Positive kernels for the spin-½ chain with XX couplings 1/r² and short-range XX bonds

Each site n ∈ ℤ has a spin Sₙ of length ½ (ħ = 1), and

H = Σₙ Σᵣ J(r) (SˣₙSˣₙ₊ᵣ + SʸₙSʸₙ₊ᵣ) + Σₙ [−0.5 (SˣₙSˣₙ₊₁ + SʸₙSʸₙ₊₁)],

with J(r) = 1/r² for every r ≥ 1. Bound the ground-state energy per site, e, with no cut-off on the range.

Bounds are rounded outwards (lower ones down, upper ones up), and each term of a lower bound, such as the self-energy, is rounded down. Gaps and percentages come from the printed numbers.

For a block of ℓ adjacent spins with total spin T, let Q(ℓ) = (Tˣ)² + (Tʸ)² ≥ 0. Summed over positions, it holds each pair at distance r < ℓ with weight 2(ℓ − r), and each [(Sˣₙ)² + (Sʸₙ)²] with weight ℓ. Since J = 1, 1/4, 1/9, 1/16, 1/25, 1/36, … is convex, the numbers a(ℓ) = [J(ℓ − 1) − 2J(ℓ) + J(ℓ + 1)]/2 are positive: a(4) = 47/3600, a(5) = 37/7200, a(6) ≈ 0.00243, a(7) ≈ 0.00129, …. Per site, the sum of a(ℓ)Q(ℓ) over ℓ ≥ 4 is ½G(0) [(Sˣₙ)² + (Sʸₙ)²] + Σᵣ G(r) [SˣₙSˣₙ₊ᵣ + SʸₙSʸₙ₊ᵣ], where G equals J for r ≥ 3 and continues inwards along a straight line, G(2) = 23/144, G(1) = 5/24 and G(0) = 37/144. G is called a positive kernel because this operator is nonnegative. Odd blocks have half-integer spin and Q ≥ 1/2, so it is even at least (1/2)[a(5) + a(7) + …] ≥ 0.0036.

Taking that operator out of H leaves J − G = 19/24 at r = 1 and 13/144 at r = 2, the short-range terms, and the self-energy −(37/288) [(Sˣₙ)² + (Sʸₙ)²] = −37/576. Apart from that constant, this is the sum of the translates of

K = (7/48) (Sˣ₁Sˣ₂ + Sʸ₁Sʸ₂ + Sˣ₂Sˣ₃ + Sʸ₂Sʸ₃) + (13/144) (Sˣ₁Sˣ₃ + Sʸ₁Sʸ₃),

and so at least K's lowest level per site. The sectors of K begin at (13 − √3697)/576 ≈ −0.0830 for total Sᶻ = ±½ (3 states) and 0 for ±3/2 (1). So e ≥ −0.083 − 0.0643 + 0.0036 = −0.1437.

A matrix-product state of bond dimension 24, with blocks of over 49 spins bounded piecewise by Cauchy–Schwarz, gives e ≤ −0.1285. It has ⟨Q(4)⟩ = 0.48, ⟨Q(5)⟩ = 0.56, ⟨Q(6)⟩ = 0.53, ⟨Q(7)⟩ = 0.59 and ⟨Q(12)⟩ = 0.63. Its Σ a(ℓ)[⟨Q(ℓ)⟩ − min Q(ℓ)] over 4 ≤ ℓ ≤ 49 is 0.0090, which is 59% of the gap from −0.1285 down to −0.1437.

Using only blocks with ℓ ≥ 6 gives G(0), …, G(4) ≈ 0.1011, 0.0889, 0.0767, 0.0644, 0.0522, so J − G ≈ 0.9111, 0.1733, 0.0467, 0.0103. Sharing each remaining term unevenly among its copies on five spins gives

K = 0.08 (Sˣ₁Sˣ₂ + Sʸ₁Sʸ₂) + 0.12555 (Sˣ₂Sˣ₃ + Sʸ₂Sʸ₃) + 0.12555 (Sˣ₃Sˣ₄ + Sʸ₃Sʸ₄) + 0.08 (Sˣ₄Sˣ₅ + Sʸ₄Sʸ₅) + 0.06 (Sˣ₁Sˣ₃ + Sʸ₁Sʸ₃) + 0.0533 (Sˣ₂Sˣ₄ + Sʸ₂Sʸ₄) + 0.06 (Sˣ₃Sˣ₅ + Sʸ₃Sʸ₅) + 0.02335 (Sˣ₁Sˣ₄ + Sʸ₁Sʸ₄) + 0.02335 (Sˣ₂Sˣ₅ + Sʸ₂Sʸ₅) + 0.0103 (Sˣ₁Sˣ₅ + Sʸ₁Sʸ₅).

The sectors of K begin at −0.1115 for total Sᶻ = ±½, −0.076 for ±3/2 and 0 for ±5/2. So e ≥ −0.1115 − 0.0253 (self-energy) + 0.0011 (odd blocks) − 0.0001 (rounding of the couplings) = −0.1358.

Below, couplings that fit in a cluster are bounded by minimizing over density matrices with equal left and right marginals. The longer ones are each set to their least value, −0.5 J(r), or absorbed in a kernel that equals J at those distances. It is the straight line, or an optimized one that may hold any squares of weighted sums of 25 adjacent spins and reweight the odd blocks. A gap is the distance to −0.1285 as a fraction of |e| ≈ 0.1285.

spins | ΣJ beyond the cluster | bond by bond | gap | straight line | gap | optimized | gap | its time
3 | 0.39 | −0.323 | 151% | −0.1436 | 12% | −0.143 | 11% | 0.1 s
4 | 0.28 | −0.305 | 137% | −0.1434 | 12% | −0.143 | 11% | 0.2 s
5 | 0.22 | −0.242 | 88% | −0.1356 | 5.5% | −0.1351 | 5.1% | 0.2 s
6 | 0.18 | −0.235 | 83% | −0.1355 | 5.4% | −0.1351 | 5.1% | 0.2 s
7 | 0.15 | −0.208 | 62% | −0.1326 | 3.2% | −0.13231 | 3.0% | 0.5 s
8 | 0.13 | −0.204 | 59% | −0.1326 | 3.2% | −0.1323 | 3.0% | 3 s

Altogether −0.1323 ≤ e ≤ −0.1285. The lower bound comes from the table's optimized entry for eight spins, by a separate certificate that is not printed. On eight spins the optimized kernel leaves a gap of 0.0038, 20 times smaller than the 0.0755 from bounding far bonds one by one. The kernels there, and the uncertified means of SˣₙSˣₙ₊ᵣ + SʸₙSʸₙ₊ᵣ, are:

r | J | straight-line G | optimized G | mean with the optimized G | in the trial state
0 | – | 0.042 | 0.042 | – | –
1 | 1.0 | 0.039 | 0.039 | −0.311 | −0.299
2 | 0.25 | 0.035 | 0.037 | 0.134 | 0.113
3 | 0.11 | 0.032 | 0.034 | −0.121 | −0.087
4 | 0.063 | 0.029 | 0.031 | 0.104 | 0.062
5 | 0.040 | 0.025 | 0.027 | −0.121 | −0.053
6 | 0.028 | 0.022 | 0.023 | 0.134 | 0.042
7 | 0.020 | 0.019 | 0.020 | −0.311 | −0.037